Temple's bound with a proved gap for a 16-site piece of the square lattice in the Hubbard model

The sites, with one orbital each, lie on a square grid:

 1   2   3
 4   5   6   7   8
 9  10  11  12  13
        14  15  16

The 23 nearest-neighbour bonds are 1–2–3, 4–5–6–7–8, 9–10–11–12–13, 14–15–16, 1–4, 2–5, 3–6, 4–9, 5–10, 6–11, 7–12, 8–13, 11–14, 12–15 and 13–16. The Hamiltonian is H = −t Σ hᵢⱼ + U Σ nᵢ↑nᵢ↓, where hᵢⱼ = Σσ (c†ᵢσ cⱼσ + h.c.) hops along a bond. Here t = 1 and U = 8, so energies are in units of t.

With three electrons and total spin 1/2, this finite lattice model has 1,360 multiplets, with energies E₀ ≤ E₁ ≤ …. We bound E₀ from both sides, using only products of the Hamiltonian with vectors.

Bounds are rounded outwards: lower ones (including Temple's ρ) down, and upper ones (the mean energies) up. Differences and percentages come from the printed numbers.

Temple's inequality says that a state with mean energy m and variance σ² gives E₀ ≥ m − σ²/(ρ − m), provided that m < ρ ≤ E₁. It follows from ⟨(H − E₀)(H − ρ)⟩ ≥ 0. A Ritz value for E₁ is an upper bound, so it can't serve as ρ. But the repulsion is positive, so no level Eⱼ falls as U grows, and at U = 0 all are known. The one-electron levels are ±3.1318, ±2.5181, ±1.5986, ±1.5300, ±1.2520, ±0.5845, ±0.2126 and 0 (twice). Listing their occupations from the lowest up, the free doublets begin:

level | occupations | energy
E₀ | 21 | −8.7817
E₁ | 12 | −8.1680
E₂ | 201 | −7.8622
E₃ | 2001 | −7.7936
E₄ | 20001 | −7.5156
E₅–E₆ | 111 | −7.2485

The free E₁ gives ρ = −8.169, but at U = 8 the best trial state has m = −8.2596305, which leaves little room. So start from E₂ ≥ −7.863 and raise U in steps, with the start and the steps planned from the numerical low spectrum up to the final U. Eⱼ ≥ x means that at most j levels lie below x, so finding i of them in a window under x leaves at most j − i below the window, there and at all larger U. Residuals verify each value to 10⁻⁴ (<0.01 s in all, without the planning).

U | known | eigenvalues found below that | conclusion
3.5 | E₂ ≥ −7.863 | −7.8670 | E₁ ≥ −7.868

So ρ = −7.868 is valid at U = 8. The trial states are Lanczos vectors grown from the free ground doublet, which has Σ⟨nᵢ↑nᵢ↓⟩ = 2×0.00137 + 2×0.00617 + 2×0.00217 + 2×0.00576 + 2×0.02888 + 2×0.02212 + 2×0.00878 + 2×0.00150 = 0.15350, and so m ≈ −8.7817 + 8×0.15350. The tridiagonal matrix begins with −7.55, 5.00, −0.78, −0.04, 3.71 on its diagonal and 2.88, 2.91, 3.27, 4.41 beside it. Lehmann's bound is Temple's for the vector of the same Krylov space that makes it highest. Widths are shares of the 0.707 that m gains in all.

Lanczos steps | m ≥ E₀ | σ² | ρ − m | Temple | width | Lehmann | width
0 | −7.553 | 8.32 | −0.315 | no bound | – | no bound | –
1 | −8.184 | 0.385 | 0.316 | −9.41 | 173% | −9.36 | 166%
2 | −8.240 | 0.0862 | 0.372 | −8.48 | 34% | −8.43 | 27%
3 | −8.253 | 0.0374 | 0.385 | −8.351 | 14% | −8.316 | 8.9%
4 | −8.257 | 0.0103 | 0.389 | −8.284 | 3.8% | −8.276 | 2.7%
6 | −8.25928 | 0.00150 | 0.39128 | −8.2632 | 0.55% | −8.2616 | 0.33%
8 | −8.259598 | 0.000180 | 0.391598 | −8.26006 | 0.065% | −8.25989 | 0.041%
10 | −8.259626 | 0.000022 | 0.391626 | −8.259683 | 0.0081% | −8.259659 | 0.0047%
12 | −8.2596305 | 0.0000054 | 0.3916305 | −8.259645 | 0.0021% | −8.259637 | 0.00092%

Taking E₀ ≈ −8.2596305, after two steps the upper bound is off by 0.020 and Temple's by 0.22. The inequality allows the admixed states to sit at ρ, 0.392 above E₀, while their typical excitation energy σ²/(m − E₀) is 0.0862/0.020 ≈ 4.3. The numerical E₁ ≈ −7.736 in place of ρ would narrow Temple's last bracket by a factor of 1.34. Temple's last bound is −8.259645, and Lehmann's best gives −8.259637 ≤ E₀ ≤ −8.2596305. This doublet is nondegenerate, with the next at least 0.3916305 higher.